Ground-state bootstrap of two planar rotors with chiral coupling

The angles φⱼ have period 2π, and nⱼ = −i ∂/∂φⱼ has no cut-off. H = n₁² + 0.5n₂² + V, with
  V = −6 cos φ₁ + 2 cos φ₂ − cos 2φ₁ + 4 sin(φ₁ − φ₂).
Bound the ground energy E₀ on both sides.

Bounds are rounded outwards (lower ones down, upper ones up). Gaps and growth factors come from the printed numbers.

For an angle θ, write i[H, θ] = 2κm with [θ, m] = i, and V′ = i[m, V]. The stationarity of m sin tθ is the recursion 2κt⟨m cos tθ m⟩ = ⟨V′ sin tθ⟩ − ½κt³⟨cos tθ⟩. For instance, at t = 1:
  θ = 2φ₁: κ = 4, m = 0.5n₁, V′ = 3 sin φ₁ + sin 2φ₁ + 2 cos(φ₁ − φ₂)
    ⟨m cos θ m⟩ = (1 + 3⟨cos φ₁⟩ − 4⟨cos 2φ₁⟩ + 2⟨sin(φ₁ + φ₂)⟩ − 3⟨cos 3φ₁⟩ − ⟨cos 4φ₁⟩ + 2⟨sin(3φ₁ − φ₂)⟩)/16
  θ = φ₁: κ = 1, m = n₁, V′ = 6 sin φ₁ + 2 sin 2φ₁ + 4 cos(φ₁ − φ₂)
    ⟨m cos θ m⟩ = 1.5 + 0.25⟨cos φ₁⟩ + ⟨sin φ₂⟩ − 1.5⟨cos 2φ₁⟩ − 0.5⟨cos 3φ₁⟩ + ⟨sin(2φ₁ − φ₂)⟩
  θ = φ₁ − φ₂: κ = 1.5, m = (2n₁ − n₂)/3, V′ = (12 sin φ₁ + 2 sin φ₂ + 4 sin 2φ₁ + 12 cos(φ₁ − φ₂))/3
    ⟨m cos θ m⟩ = (−4⟨cos φ₁⟩ + 24⟨cos φ₂⟩ + 8⟨cos(φ₁ + φ₂)⟩ − 9⟨cos(φ₁ − φ₂)⟩ − 24⟨cos(2φ₁ − φ₂)⟩ + 4⟨cos(φ₁ − 2φ₂)⟩ − 8⟨cos(3φ₁ − φ₂)⟩ + 24⟨sin(2φ₁ − 2φ₂)⟩)/36

For a real periodic F, H is the local energy ε = (H exp F)/exp F plus a positive form in the operators ∂ⱼ − ∂ⱼF. Take
  F = 1.88 cos φ₁ − 0.61 cos φ₂ − 0.05 cos 2φ₁ − 0.72 sin(φ₁ − φ₂)
  ∂₁F = −1.88 sin φ₁ + 0.1 sin 2φ₁ − 0.72 cos(φ₁ − φ₂)
  ∂₂F = 0.61 sin φ₂ + 0.72 cos(φ₁ − φ₂)
  ε = −2.254025 − 3.932 cos φ₁ − 0.2196 sin φ₁ + 1.695 cos φ₂ − 1.3536 sin φ₂ + 0.5672 cos 2φ₁ + 0.072 sin(φ₁ + φ₂) + 2.92 sin(φ₁ − φ₂) + 0.093025 cos 2φ₂ − 0.188 cos 3φ₁ − 1.3536 sin(2φ₁ − φ₂) + 0.2196 sin(φ₁ − 2φ₂) + 0.005 cos 4φ₁ + 0.072 sin(3φ₁ − φ₂) − 0.3888 cos(2φ₁ − 2φ₂)
A sum of squares proves ε ≥ −8.89, so E₀ ≥ −8.89. With more harmonics,
  F = 2.19 cos φ₁ − 0.97 cos φ₂ + 0.9 sin φ₂ − 0.09 cos 2φ₁ − 0.62 sin(φ₁ − φ₂) + 0.03 sin(2φ₁ − φ₂)
  ε = −3.1423 − 3.6483 cos φ₁ − 0.3007 sin φ₁ + 1.515 cos φ₂ − 0.9186 sin φ₂ + 1.05155 cos 2φ₁ + 0.01455 sin 2φ₁ + 0.1116 sin(φ₁ + φ₂) + 2.9386 sin(φ₁ − φ₂) + 0.032725 cos 2φ₂ − 0.4365 sin 2φ₂ − 0.3942 cos 3φ₁ − 1.2228 sin(2φ₁ − φ₂) − 0.279 cos(φ₁ − 2φ₂) + 0.3007 sin(φ₁ − 2φ₂) + 0.0162 cos 4φ₁ + 0.243 sin(3φ₁ − φ₂) − 0.2748 cos(2φ₁ − 2φ₂) − 0.01455 sin(2φ₁ − 2φ₂) − 0.0108 sin(4φ₁ − φ₂) + 0.0465 cos(3φ₁ − 2φ₂) − 0.002025 cos(4φ₁ − 2φ₂)
Now ε ≥ −8.5, so E₀ ≥ −8.5.

At level L, an operator O combines products of up to L of V's exponentials, and of up to L − 1 with one nⱼ. Every state has ⟨O†O⟩ ≥ 0, and the ground state is stationary and has ⟨O†[H, O]⟩ ≥ 0 too. The least and greatest ⟨H⟩ that they allow bound E₀, by exactly checked semidefinite duals. The gap is from the lower bound to the best trial energy, relative to the zero-point energy, E₀ − min V ≈ 3.40.

L | operators | lower, from ⟨O†O⟩ alone | lower | upper | gap | seconds
1 | 11 | −8.304 | −8.294 | none | 0.021 | 0.09
2 | 45 | −8.2246 | −8.22321 | −8.153 | 3.5×10⁻⁵ | 4

Trial states give E₀ ≤ −8.144 (a product state) and E₀ ≤ −8.22309 (all |nⱼ| ≤ 15). With constraints left out at level 2:

restriction | lower | distance from the best trial energy grows by
no exponential multiplies an nⱼ | −8.2307 | ×63
only multiples of one term's angle | −8.22355 | ×3.8
⟨O†[H, O]⟩ ≥ 0 only at level 1, stationarity kept | −8.2243 | ×10
no product of two exponentials | −8.2247 | ×13
no new operator uses φ₁ | −8.22339 | ×2.5

The constraints bound other means too. The last two columns are uncertified.

mean of | certified at level 2, with ⟨H⟩ ≤ the trial energy | an optimum of ⟨O†O⟩ ≥ 0 at level 1 | product state
sin(φ₁ − φ₂) | [−0.73987, −0.73976] | −0.74 | −0.71
cos φ₁ | [0.87549, 0.87556] | 0.87 | 0.88
cos φ₂ | [−0.51113, −0.51103] | −0.51 | −0.53
cos 2φ₁ | [0.59020, 0.59025] | 0.58 | 0.61
n₁² | [1.13275, 1.13304] | 1.11 | 1.15
n₁n₂ | [−0.22965, −0.22945] | −0.23 | 0 within 10⁻⁴
cos(φ₁ − φ₂) | [−0.35139, −0.35132] | −0.35 | −0.35
n₂² | [0.9371, 0.9383] | 0.81 | 0.98

The harmonic approximation min V + ½Σω, with min V ≈ −11.621 and ω ≈ 1.90, 5.27, gives −8.036, which is provably too high.